Density-matrix conditions for cyclobutenedione in the Pariser–Parr–Pople model

The molecule is C₄H₂O₂, with the SMILES O=C1C=CC1=O. Its six heavy atoms, numbered in that order, have one π orbital each, and the six bonds are 1–2–3–4–5–6 and 2–5. The Hamiltonian is H = −t Σ hᵢⱼ + Σ εᵢnᵢ + U Σ nᵢ↑nᵢ↓ + Σ Vᵢⱼ(nᵢ − 1)(nⱼ − 1), where hᵢⱼ = Σσ (c†ᵢσ cⱼσ + h.c.) hops along a bond. Here t = 2.4 eV and U = 8 eV. The site energy εᵢ is −4 eV on oxygens 1 and 6, and 0 elsewhere. The geometry is idealized as flat, with bonds of 1.4 Å, regular rings and radial bonds from the rings. The last sum has each pair of atoms once. At r Å apart, Vᵢⱼ is the screened form U/(2√(1 + 0.6117r²)) rounded to 0.01 eV, which at the shortest distances gives 2.70 eV at 1.40 Å, 2.17 eV at 1.98 Å and 1.77 eV at 2.59 Å.

We bound E₀, the lowest energy of this finite lattice model with six π electrons and any spin, by minimizing ⟨H⟩ under conditions that every two-electron density matrix obeys. The dual solutions are verified in interval arithmetic.

Bounds are rounded outwards (lower ones down, upper ones up). Gaps, gains and their percentages come from the printed numbers.

The Hückel levels are −6.333, −4.887, −3.158, 0.551, 0.691 and 5.136 eV, so six free electrons close a shell below a gap of 3.709 eV. The best determinant found, which breaks spin symmetry with |n↑ − n↓| up to 0.39, gives E₀ ≤ −18.8485 eV and a Lanczos vector of spin 0 over 400 determinants gives E₀ ≤ −20.0591 eV, a correlation energy of 1.2106 eV.

Averaged over spin rotations and the symmetry (1↔6, 2↔5, 3↔4), the one- and two-electron density matrices have 201 distinct entries, which fix ⟨H⟩ and are tied by ⟨Σnᵢ⟩ = 6 and ⟨c†c(Σnᵢ − 6)⟩ = 0. Condition D asks for ⟨A†A⟩ ≥ 0 for every combination A of products cc, which gives blocks of 21 singlet and 15 triplet pairs. Alone, it lets all 15 electron pairs take the ground state of two electrons with the one-body terms divided by 5, after the products of charges are expanded. That energy is at least −4.6071 eV for a singlet and −4.5512 eV for a triplet, so E₀ ≥ 31.88 + 15×(−4.6071) = −37.2265 eV. This puts 4.42 electrons in one orbital.

Q does the same for c†c†, and G for c†c less a constant, with 36 charge and 36 spin operators. T1 and T2 ask for ⟨A†A + AA†⟩ ≥ 0 with A made of ccc or of c†cc, in which three-electron terms cancel; T2 has 216 spin-½ and 90 spin-3/2 operators. Symmetry splits the blocks further.

conditions | largest block | seconds | E₀ ≥ | gap/correlation energy
DQ | 12 | 0.1 | −21.089 | 85%
DG | 18 | 0.2 | −20.293 | 19%
DQG | 18 | 0.3 | −20.1950 | 11%
DQG + T1 | 35 | 0.7 | −20.0908 | 2.6%
DQG + T2 terms within a bond | 21 | 0.5 | −20.1950 | 11%
DQG + T2 terms on any two atoms | 48 | 0.6 | −20.1252 | 5.5%
DQG + T1 + T2 | 108 | 3.5 | −20.0689 | 0.81%

The optima found violate the missing conditions by these lowest eigenvalues, for A with a unit vector of coefficients over distinct products of spin orbitals.

optimum | Q (singlet, triplet) | G (charge, spin) | T1 (spin ½, 3/2) | T2 (spin ½, 3/2)
D | −1.9, −1.9 | −4.8, −8.8 | −2.0, −2.0 | −8.8, −8.8
DQ | imposed | −0.20, −0.18 | −0.083, −0.039 | −0.25, −0.19
DG | −0.045, −0.0037 | imposed | −0.043, −0.011 | −0.058, −0.031
DQG | imposed | imposed | −0.014, −0.0050 | −0.020, −0.011
DQG + T1 | imposed | imposed | imposed | −0.0035, −0.0017

A most violated T2 operator at the DQG optimum has 3%, 39% and 58% of its weight on one, two and three atoms. Of the 0.1261 eV that T1 and T2 gain together, T1 alone brings 83% and T2 within bonds 0%. Taking one block out of DQG lowers its unrounded bound (in eV) by 0.242 for G's charge block, 0.198 for G's spin block, 0.091 for Q's singlets, 0.061 for D's singlets and 0.001 for D's triplets, and by under 0.001 for Q's triplets. Some of the uncertified optimal moments compare with the symmetry-averaged trial state's as follows.

moment | DQ | DQG | all five | trial state
⟨n₁⟩ | 1.269 | 1.313 | 1.317 | 1.317
⟨n₂⟩ | 0.824 | 0.790 | 0.781 | 0.780
⟨n₃⟩ | 0.908 | 0.897 | 0.902 | 0.902
⟨n₁↑n₁↓⟩ | 0.293 | 0.350 | 0.356 | 0.357
⟨n₂↑n₂↓⟩ | 0.059 | 0.086 | 0.092 | 0.092
⟨n₃↑n₃↓⟩ | 0.081 | 0.102 | 0.112 | 0.113
⟨h₁₂⟩ | 1.560 | 1.533 | 1.555 | 1.560
⟨h₂₃⟩ | 0.734 | 0.744 | 0.728 | 0.725
⟨h₂₅⟩ | 0.571 | 0.568 | 0.556 | 0.552
⟨h₃₄⟩ | 1.451 | 1.396 | 1.434 | 1.439
⟨S₁·S₂⟩ | −0.509 | −0.364 | −0.361 | −0.361
⟨S₂·S₃⟩ | −0.144 | −0.092 | −0.083 | −0.082
⟨S₂·S₅⟩ | −0.101 | −0.051 | −0.045 | −0.042
⟨S₃·S₄⟩ | −0.467 | −0.343 | −0.363 | −0.364
natural occupation 2 | 1.919 | 1.916 | 1.922 | 1.925
natural occupation 3 | 1.917 | 1.854 | 1.868 | 1.871
natural occupation 4 | 0.083 | 0.140 | 0.133 | 0.130
natural occupation 5 | 0.083 | 0.098 | 0.087 | 0.085

As the electron number N varies, the first three rungs give these lower bounds.

N | best determinant | trial spin | E₀ ≤ | DQ | DG | DQG | last gap/correlation energy
4 | −15.890 | 0 | −16.440 | −17.010 | −16.580 | −16.553 | 21%
5 | −18.714 | 1/2 | −19.656 | −20.697 | −20.091 | −19.938 | 30%
6 | −18.8485 | 0 | −20.0591 | −21.089 | −20.293 | −20.1950 | 11%
7 | −14.070 | 1/2 | −14.828 | −15.811 | −15.774 | −15.143 | 42%
8 | −6.906 | 0 | −7.329 | −7.820 | −7.918 | −7.468 | 33%